Quantum energy of scalar vibrations on the simple cubic lattice with third neighbours at T = 1/8

The infinite simple cubic lattice with third neighbours has a site at each integer (r₁,r₂,r₃). Bonds join sites that differ by (1,0,0), (0,1,0), (0,0,1), (1,−1,−1), (1,−1,1), (1,1,−1) or (1,1,1). Each site has one displacement u, with mass 1 and a pinning energy (1/2)u². Bonds have energy ½κ(u − u′)², with κ = 1 on every bond. With ħ and Boltzmann's constant 1, bound W, the excess of the quantum over the classical mean energy per mode.

Bounds are rounded outwards (lower ones down, upper ones up), and the gaps between them come from the printed numbers.

W is the mean of g = T(y coth y − 1), y = 4√x, over the eigenvalues x = ω² of D, the matrix of force constants. As a sum of 2Tx/(x + ν²) over Matsubara frequencies ν, g(x) has derivatives of alternating sign. The largest absolute row sum of D is 29, so x ≤ 29, and pinning gives x ≥ 1.

Summing the squares in a row of Dᵏ gives the diagonal of D²ᵏ.
D²: 15² + 14×1² = 239; D⁴: 239² + 14×30² + 12×6² + 6×5² + 36×2² + 8×1² = 70455; D⁶: 4005² + 6×750² + 8×735² + 12×270² + 6×225² + 36×90² + 8×45² + 24×33² + 24×15² + 6×13² + 24×12² + 24×6² + 48×3² + 8×1² = 25260485.

For k = 0, 1, …, the moments mₖ = ⟨xᵏ⟩ begin 1, 15, 239, 4005, 70455, 1301625, 25260485, 514457175. The means of (29 − x)xᵏ begin 14, 196, 2926, 45690, 741570, 12486640. Those of (x − 1)xᵏ begin 14, 224, 3766, 66450, 1231170, 23958860, and with both factors 182, 2730, 42764, 695880.

A Gauss, Radau or Lobatto rule replaces the spectrum by a few weighted nodes with the same moments up to order K, fixing none, one or both ends of x's range as nodes. The others are the roots of a polynomial that is orthogonal under the weight which vanishes at those ends. The rule integrates a Hermite interpolant of g, whose remainder has one sign, so rules with a node at 1 give lower bounds and the others upper bounds.
K = 1: Lobatto gives (1/2) g(1) + (1/2) g(29) ≈ 0.1877 + 1.2838, so W ≥ 1.471.
   Gauss gives g(15), so W ≤ 1.812.
K = 2: Radau gives (1/15) g(1) + (14/15) g(16) ≈ 0.025 + 1.750, so W ≥ 1.775.
   Radau gives (14/15) g(14) + (1/15) g(29) ≈ 1.6294 + 0.1712, so W ≤ 1.801.
K = 3: Lobatto gives (1/28) g(1) + (13/14) g(15) + (1/28) g(29) ≈ 0.0134 + 1.6821 + 0.0917, so W ≥ 1.7872.
   Gauss, from the roots of x² − 30x + 211, gives 0.5000 g(15 − √14) + 0.5000 g(15 + √14) ≈ 0.77634 + 1.01979, so W ≤ 1.7962.
K = 4: Radau, from the roots of 91x² − 3097x + 25073, gives 0.01663 g(1) + 0.725276 g(13.2704) + 0.25809 g(20.763) ≈ 0.00624 + 1.23038 + 0.55575, so W ≥ 1.7923.
   Radau, from the roots of 91x² − 2363x + 14063, gives 0.2581 g(9.237) + 0.72528 g(16.730) + 0.01663 g(29) ≈ 0.3600 + 1.3926 + 0.0427, so W ≤ 1.7953.
K = 5: Lobatto, from the roots of 91x² − 2730x + 19568, gives 0.01084 g(1) + 0.4892 g(11.84) + 0.48916 g(18.157) + 0.01084 g(29) ≈ 0.0041 + 0.7805 + 0.9810 + 0.0278, so W ≥ 1.7934.
   Gauss, from the roots of 7x³ − 315x² + 4260x − 16650, gives 0.105376 g((105 − √3255)/7) + (367/465) g(15) + 0.10538 g((105 + √3255)/7) ≈ 0.12472 + 1.42971 + 0.24034, so W ≤ 1.7948.
K = 6: Radau, from the roots of 2330083x³ − 116982670x² + 1830805585x − 8884123655, gives 0.006824 g(1) + 0.230621 g(9.72574) + 0.7009630 g(16.04234) + 0.061592 g(24.437) ≈ 0.002561 + 0.330781 + 1.316159 + 0.144537, so W ≥ 1.79403.
   Radau, from the roots of 2330083x³ − 92724800x² + 1103069485x − 3667881895, gives 0.06159 g(5.563) + 0.7009630 g(13.95766) + 0.230621 g(20.2743) + 0.0068242 g(29) ≈ 0.064934 + 1.221777 + 0.490381 + 0.017522, so W ≤ 1.79462.

Gaps are relative to the last row's midpoint, W ≈ 1.79, and some odd K are skipped.
K | W ≥ | W ≤ | gap/W
6 | 1.79403 | 1.79462 | 0.033%
7 | 1.79422 | 1.79452 | 0.017%
8 | 1.79433 | 1.79449 | 0.0089%
10 | 1.794409 | 1.794452 | 0.0024%
12 | 1.794428 | 1.794442 | 0.00078%
14 | 1.7944342 | 1.7944388 | 0.00026%
16 | 1.7944361 | 1.7944377 | 8.9×10⁻⁵%
These rules and 16 exact moments took 0.1 s. The Wigner–Kirkwood series begins 10 − 7648/45 + 91136/21 − 5496832/45 ≈ −117972, with growing terms. At K = 8, knowing only x ≤ 58 gives W ≤ 1.79451, and having no ceiling W ≤ 1.79452, which multiply the gap by 1.1 and 1.2. A floor of 0 in place of 1 gives W ≥ 1.79412, which multiplies it by 2.3.

The derivatives of √x and ln x alternate too, so the K = 16 rules put the zero-point energy per mode at 1.9194358 ≤ ⟨ω⟩/2 ≤ 1.9194376. Applied to T ln(2 sinh y), which includes the classical T ln(ω/T), they give the whole free energy per mode, 1.9194358 ≤ f ≤ 1.9194376.